10 repelling beads joined by 15 springs

Classical beads a to j move in three dimensions. Each of the springs ab, af, ai, bc, bg, bj, cd, de, dh, dj, ef, ei, fg, fh, ij has the energy r²/2, and each of the 45 pairs of beads adds 1/r³, r being their distance. Springs can cross. Enclose the lowest energy E₀.

Bounds are rounded outwards (lower ones down, upper ones up), the best c down, and energies in other dimensions up. Unless stated otherwise, gaps come from the printed bounds, and shares of the gap are rounded so that they add up.

For any w > 0, 1/r³ ≥ m(w) − wr²/2 with m = (5/2)(w/3)^(3/5), and equality at w = 3/r⁵. Giving each pair a weight w leaves Σ m(w) plus a quadratic form in the positions, with the matrix Ω = L − L(w), where L is the springs' graph Laplacian and L(w) that of the weights. So Ω ⪰ 0 proves E₀ ≥ Σ m(w).

Equal weights. The degrees are 3, 4, 2, 4, 3, 4, 2, 2, 3, 3, and det(λ − L) = λ(λ − 4)(λ² − 8λ + 10)(λ³ − 9λ² + 24λ − 19)². Its lowest nonzero root, 1.4679, must cover the eigenvalue 10w of L(w), so w = 0.1467 (rounded down) and E₀ ≥ 18.39.

Paths. There are 15, 21, 9 pairs at graph distances D = 1, 2, 3. Try w = c/D⁵. By Cauchy–Schwarz a pair's r² is at most D times the sum of r² along a shortest path, so it loads each spring there by c/D⁴, shared equally among such paths. The loads, divided by c, are
ab af bc bg bj cd de dh dj ef fg fh: 1 + 3/16 + (11/6)/81 = 1.2101
ai ei ij: 1 + 2/16 + (5/3)/81 = 1.1456
Loads up to 1 keep Ω ⪰ 0, so c ≈ 0.8264. The unrounded c gives m ≈ 1.1534, 0.1442, 0.0427 and E₀ ≥ 20.71. Testing Ω directly allows c = 0.8863, for 21.60.

Free weights. E is convex in the Gram matrix of the beads, so its minimum in 9 dimensions is easy to find, and its unrounded distances give the best w, here rounded down.
pairs | D | r | w | m | r in 3D
ab af bj de dj ef | 1 | 1.380 | 0.6 | 0.9518 | 1.38
ai ei ij | 1 | 1.319 | 0.751 | 1.0891 | 1.32
bc bg cd dh fg fh | 1 | 1.366 | 0.629 | 0.9792 | 1.37
ac ah ce eg gj hj | 2 | 2.541 | 0.0283 | 0.1523 | 2.56
ae aj ej | 2 | 1.791 | 0.162 | 0.4339 | 1.79
ag cj eh | 2 | 1.671 | 0.23 | 0.5354 | 1.66
bd bf df | 2 | 1.821 | 0.149 | 0.4126 | 1.82
bi di fi | 2 | 2.013 | 0.0907 | 0.3064 | 2.02
cg ch gh | 2 | 2.118 | 0.0704 | 0.2632 | 2.11
ad be fj | 3 | 2.266 | 0.0502 | 0.2148 | 2.27
bh cf dg | 3 | 2.386 | 0.0388 | 0.1841 | 2.39
ci gi hi | 3 | 2.741 | 0.0193 | 0.1211 | 2.76
Ω has the diagonal 0.388, 1.064, 0.257, 1.064, 0.388, 1.064, 0.257, 0.257, 0.417, 0.388, and exact elimination finds only the positive pivots 0.388, 0.652, 0.08, 0.03, 0.008, 0.449, 0.002, 0.002, 0.005. So E₀ ≥ 23.181. Weights of 14 digits (<0.01 s) give 23.20115, and with the best of 150 descents in 3D,
23.20115 ≤ E₀ ≤ 23.20157.

Relative to the upper bound, the gap is 21% with equal weights, 11% with paths, 6.9% with the best c and 0.0018% with free weights. The relaxed optimum spans 5 dimensions (numerically), with Σx² = 6.51, 5.44, 5.44, 0.0632, 0.0632 along its principal axes. The trial has Σx² = 6.63, 5.48, 5.48. Of the gap, from unrounded values, 18.1% is the quadratic form Ω, and the tangents lose 81.9%, led by the rows of ac (25.9%), ag (18.7%) and cg (12.6%). The best energies found in 1D (58.9769) and in 2D (28.1628) obey the same bound.